Gap at charge neutrality of a Dirac cone in a centred rectangular superlattice with plane group cm

In the infinite plane, H = σ·p + U + mσz with p = −i∇ and

U = 0.4 C₁ + 0.2 C₂
m = 0.2
C₁ = cos x cos y
C₂ = sin 2y

The coordinates are the phases of the reciprocal basis vectors b₁ and b₂, the second anticlockwise of the first, and energies are in units of ħ|b₁| times the cone's velocity. Reciprocal vectors G = (h, j) have integer entries with h + j even, and |G|² = h² + 0.75j². Number the bands in order as …, −1, 1, …, continuing from the bare cones. Bound Δ = min E₁(k) − max E₋₁(k). Γ is the point k = 0.

Bounds, including those on ‖W‖ and |k| below, are rounded outwards (lower ones down, upper ones up). Percentages and bounds on Δ come from the printed numbers.

Subdivision bounds the two entries of W = U + mσz: −0.32 ≤ 0.2 + 0.4 C₁ + 0.2 C₂ ≤ 0.72 and −0.72 ≤ −0.2 + 0.4 C₁ + 0.2 C₂ ≤ 0.32. So ‖W‖ ≤ 0.72.

H has no lowest level, so a truncated matrix A gives no bound by itself. In the window |E| < 0.93, and for |k| ≤ 0.875, an omitted wave keeps a margin d = |G| − 0.875 − 0.72 − 0.93. If every d is positive, the omitted block of H − E has an inverse between ±1/d, even while W is being switched on. So by the Schur complement, with N states kept, bands −1 and 1 lie between levels N/2 and N/2 + 1 of A − R and the same levels of A + R, where R = Σ W|p⟩⟨p|W/d over the omitted states. A bound counts only if it falls inside the window. Where a coarse search puts the edges:

states | least d | E₋₁ at (0, 0), in A | certified | E₁ at (0, 0), in A | certified
18 | (√7 − 0.875) − 1.65 ≈ 0.12 | −0.1882 | [−0.1927, −0.1832] | 0.1882 | [0.1832, 0.1927]
46 | (√15.75 − 0.875) − 1.65 ≈ 1.44 | −0.18804 | [−0.18805, −0.18804] | 0.18804 | [0.18804, 0.18805]

In A, E₋₁ is too low with 18 states, and E₁ is too high with 18 states. The lattice's symmetries, with the spin turned to match and time reversed for each reflection, leave 1/2 of the zone, a quadrilateral with corners (7/8, 0), (1/8, 1), (−1/8, 1) and (−7/8, 0).

k | bare cones | E₋₁ | E₁
(0, 0) | 0, 0 | [−0.189, −0.188] | [0.188, 0.189]
(1/2, 1/2) | −0.66, 0.66 | [−0.639, −0.637] | [0.637, 0.639]
(0, 1) | −0.87, 0.87 | [−0.795, −0.794] | [0.794, 0.795]
(7/8, 0) | −0.88, 0.88 | [−0.793, −0.791] | [0.791, 0.793]
(1/8, 1) | −0.88, 0.88 | [−0.769, −0.767] | [0.767, 0.769]

A is affine in k. On a triangle, the top Ritz value of A + R in the centre's states up to band −1 is convex, and so greatest at a corner. Six triangles give E₋₁ ≤ −0.083:

corners | top Ritz value there
(−7/16, 0), (−1/2, 1/2), (−7/8, 0) | −0.442, −0.577, −0.727
(−1/16, 1/2), (−1/8, 1), (−1/2, 1/2) | −0.447, −0.748, −0.580
(0, 0), (−1/2, 1/2), (−7/16, 0) | −0.090, −0.607, −0.421
(0, 0), (−1/16, 1/2), (−1/2, 1/2) | −0.090, −0.425, −0.608
(7/8, 0), (−1/8, 1), (0, 0) | −0.518, −0.540, −0.083
(7/8, 0), (1/8, 1), (−1/8, 1) | −0.368, −0.715, −0.677

For E₁, add to A − R a large multiple of the projector on the centre's states up to band −1. By its rank, the least eigenvalue is still at most the level that bounds E₁. That is concave, and so least at a corner. Six triangles give E₁ ≥ 0.082:

corners | least eigenvalue there
(−7/16, 0), (−1/2, 1/2), (−7/8, 0) | 0.442, 0.576, 0.726
(−1/16, 1/2), (−1/8, 1), (−1/2, 1/2) | 0.446, 0.747, 0.578
(0, 0), (−1/2, 1/2), (−7/16, 0) | 0.090, 0.607, 0.420
(0, 0), (−1/16, 1/2), (−1/2, 1/2) | 0.090, 0.425, 0.608
(7/8, 0), (−1/8, 1), (0, 0) | 0.513, 0.535, 0.082
(7/8, 0), (1/8, 1), (−1/8, 1) | 0.361, 0.714, 0.674

Conversely, E₋₁ ≥ −0.188048 at Γ and E₁ ≤ 0.188048 there too, so Δ ≤ 0.376096. The slack is the distance to that, as a share of its size. Now bisect the worst cell repeatedly, each half keeping its parent's bound if that is better.

triangles | max E₋₁ ≤ | min E₁ ≥ | Δ ≥ | slack | time
6 + 6 | −0.083 | 0.082 | 0.165 | 56% | 67 ms
24 + 24 | −0.163 | 0.163 | 0.326 | 13% | 0.3 s
100 + 100 | −0.188041 | 0.188041 | 0.376082 | 0.0037% | 1.2 s

So 0.376082 ≤ Δ ≤ 0.376096. Discarding the cells whose bounds rule them out puts the maximum within 0.0035 of Γ and the minimum within 0.0035 of Γ, up to symmetry.